Casimir bounds for Ni₁₆ as a sawtooth ring of 8 triangles

All 16 sites are Ni²⁺ (s = 1). H = Σ J Sᵢ·Sⱼ over 24 bonds (model values, cm⁻¹):
J = 10 on 1–3, 1–15, 3–5, 5–7, 7–9, 9–11, 11–13, 13–15
J = 8 on 1–2, 1–16, 2–3, 3–4, 4–5, 5–6, 6–7, 7–8, 8–9, 9–10, 10–11, 11–12, 12–13, 13–14, 14–15, 15–16
Bound E₀, the lowest of its 4.3×10⁷ energies, by splitting H into solvable pieces.

Bounds are rounded outwards (lower ones down, upper ones up). Gaps, the slack and its shares come from the printed numbers.

If H is a sum of pieces, E₀ is at least the sum of their lowest eigenvalues. S(A) sums the spins on the sites A, so S(A)² = Σ s(s+1) + 2Σ Sᵢ·Sⱼ. Two such spins of sizes a and b, coupled to c (written a ⊗ b → c), have S(A)·S(B) = [c(c+1) − a(a+1) − b(b+1)]/2. Images are under the 16 symmetries generated by (2 16)(3 15)(4 14)(5 13)(6 12)(7 11)(8 10) and (1 3)(4 16)(5 15)(6 14)(7 13)(8 12)(9 11).

Minimizing each bond, E₀ ≥ −16×8×1×(1 + 1) − 8×10×1×(1 + 1) = −416. That would need S₁·S(2,3,15,16) = −4×2 = −8, below its minimum −5.

A star is a site with some of its neighbours. A linear program shares the couplings among stars:
  5 S₁·S(2,3,15,16) ≥ −5×1×(4 + 1) = −25 [8 images]
  3 S₁·S(2,16) ≥ −3×1×(2 + 1) = −9 [8 images]
Pairs in several pieces get their full J: 5 + 3 = 8 on 1–2; 2×5 = 10 on 1–3 (and pairs equivalent by symmetry). So E₀ ≥ −8×25 − 8×9 = −272. No weights do better: ⟨Sᵢ·Sⱼ⟩ = −1.5 on 1–2, 1–16, 2–3, 3–4, 4–5, 5–6, 6–7, 7–8, 8–9, 9–10, 10–11, 11–12, 12–13, 13–14, 14–15, 15–16; −1 on 1–3, 1–15, 3–5, 5–7, 7–9, 9–11, 11–13, 13–15 obeys all such inequalities at this energy. But it makes S(1,2,3)² = 6 + 2×(−2×1.5 − 1) = −2, below its minimum 0.

Adding triangles:
  S₁·S(3,15) ≥ −1×(2 + 1) = −3 [8 images]
  4 S(1,2,3)² ≥ 0 [8 images]
Pairs in several pieces get their full J: 8 + 2×1 = 10 on 1–3 (and pairs equivalent by symmetry). Subtract the squares' s(s+1) terms, 96×2 = 192. So E₀ ≥ −8×3 − 192 = −216.

S(A)², S(B)² and S(A)·S(B) commute, so mixed pieces are solvable too, bonded or not:
  −(6/17) S(1,2,3)·S(4,5,16) + (9/17) S(1,2,3)² is least at 1 ⊗ 3 → 4: −(6/17)×3 + (9/17)×2 = 0 [16 images]
  (72/17) S₁·S(2,3,15,16) + (12/17) S(2,3,15,16)² is least at 1 ⊗ 3 → 2: (72/17)×(−4) + (12/17)×12 = −144/17 [8 images]
  −(6/17) S₁·S(3,4,5) + (3/17) S(3,4,5)² is least at 1 ⊗ 1 → 2: −(6/17)×1 + (3/17)×2 = 0 [16 images]
  (4/17) S₂·S(1,3) + (1/17) S(1,3)² is least at 1 ⊗ 2 → 1: (4/17)×(−3) + (1/17)×6 = −6/17 [8 images]
Pairs in several pieces get their full J: 72/17 + 24/17 + 2×18/17 + 2×6/17 + 4/17 − 2×6/17 = 8 on 1–2; 2×72/17 + 2×18/17 + 2×6/17 + 2/17 − 4×6/17 = 10 on 1–3; 24/17 − 4×6/17 = 0 on 1–4, 1–5, 2–4 (and pairs equivalent by symmetry). Subtract the squares' s(s+1) terms, (976/17)×2 = 1952/17. So E₀ ≥ −8×144/17 − 8×6/17 − 1952/17 = −3152/17.

Any state's mean energy bounds E₀ from above. A collinear state with 3, 7, 11, 15 down frustrates 1–2, 1–16, 4–5, 5–6, 8–9, 9–10, 12–13, 13–14 and gives −8×10 − 8×8 + 8×8 = −80. In a coupled state Sᵢ acts as gᵢS(A) (projection theorem), with g = 1 at first. Joining A to B adds the energy K times the product S(A)·S(B), where K = Σ J gᵢgⱼ over the bonds between them:
  Align S(1,14) to 2: g = 1/2.
  Align S(6,8) to 2: g = 1/2.
  Align S(13,16) to 2: g = 1/2.
  S₉ with S₁₁, 1 ⊗ 1 → 1: product (2 − 2 − 2)/2 = −1, K = 10, energy −10; g scales by 1/2 and 1/2.
  S₃ with S₅, 1 ⊗ 1 → 1: product (2 − 2 − 2)/2 = −1, K = 10, energy −10; g scales by 1/2 and 1/2.
  S(1,14) with S₂, 2 ⊗ 1 → 1: product (2 − 6 − 2)/2 = −3, K = 8×(1/2) = 4, energy −12; g scales by (6 − 3)/2 = 3/2 and −1/2.
  S(1,2,14) with S₁₅, 1 ⊗ 1 → 1: product (2 − 2 − 2)/2 = −1, K = 10×(3/4) + 8×(3/4) = 13.5, energy −13.5; g scales by 1/2 and 1/2.
  S(1,2,14,15) with S(13,16), 1 ⊗ 2 → 1: product (2 − 2 − 6)/2 = −3, K = 2×8×(3/8)×(1/2) + 10×(1/2)×(1/2) + 8×(1/2)×(1/2) = 7.5, energy −22.5; g scales by (2 − 3)/2 = −1/2 and 3/2.
  S(9,11) with S₁₀, 1 ⊗ 1 → 0: product (0 − 2 − 2)/2 = −2, K = 2×8×(1/2) = 8, energy −16.
  S(1,2,13,14,15,16) with S₁₂, 1 ⊗ 1 → 0: product (0 − 2 − 2)/2 = −2, K = 8×(3/4) = 6, energy −12.
  S(6,8) with S₇, 2 ⊗ 1 → 1: product (2 − 6 − 2)/2 = −3, K = 2×8×(1/2) = 8, energy −24.
  S(3,5) with S₄, 1 ⊗ 1 → 0: product (0 − 2 − 2)/2 = −2, K = 2×8×(1/2) = 8, energy −16.
So E₀ ≤ −2×10 − 2×12 − 13.5 − 22.5 − 2×16 − 24 = −136, with S = 1 carried by S(6,7,8).

method | certified E₀ | relative gap to −156.15
24 bonds | ≥ −416.00 | 166%
+ 96 stars | ≥ −272.00 | 74%
+ 8 triangles | ≥ −216.00 | 38%
48 pieces as above | ≥ −185.42 | 19%
SDP, ⟨O†O⟩ ≥ 0 for O linear in the spins (12 moments, <0.1 s) | ≥ −211.21 | 35%
SDP, O quadratic (518 moments, 1 s) | ≥ −167.03 | 7.0%
collinear | ≤ −80.00 | 49%
coupled | ≤ −136.00 | 13%
matrix-product state (80 multiplets kept, S = 0, 5 s) | ≤ −156.15 | 0

Uncertified ⟨Sᵢ·Sⱼ⟩, averaged over images, in the matrix-product state (coupled state in brackets): −0.841 (−0.789) on 1–2, −0.607 (−0.438) on 1–3. The last split's slack, −156.15 + 185.42 = 29.27, divides among its pieces by how far their means in that state (from unrounded correlations) exceed their minima:
piece | mean | minimum | share with images
−(6/17) S(1,2,3)·S(4,5,16) + (9/17) S(1,2,3)² | 1.13 | 0 | 62%
(72/17) S₁·S(2,3,15,16) + (12/17) S(2,3,15,16)² | −7.78 | −144/17 | 19%
−(6/17) S₁·S(3,4,5) + (3/17) S(3,4,5)² | 0.295 | 0 | 16%
(4/17) S₂·S(1,3) + (1/17) S(1,3)² | −0.23 | −6/17 | 3%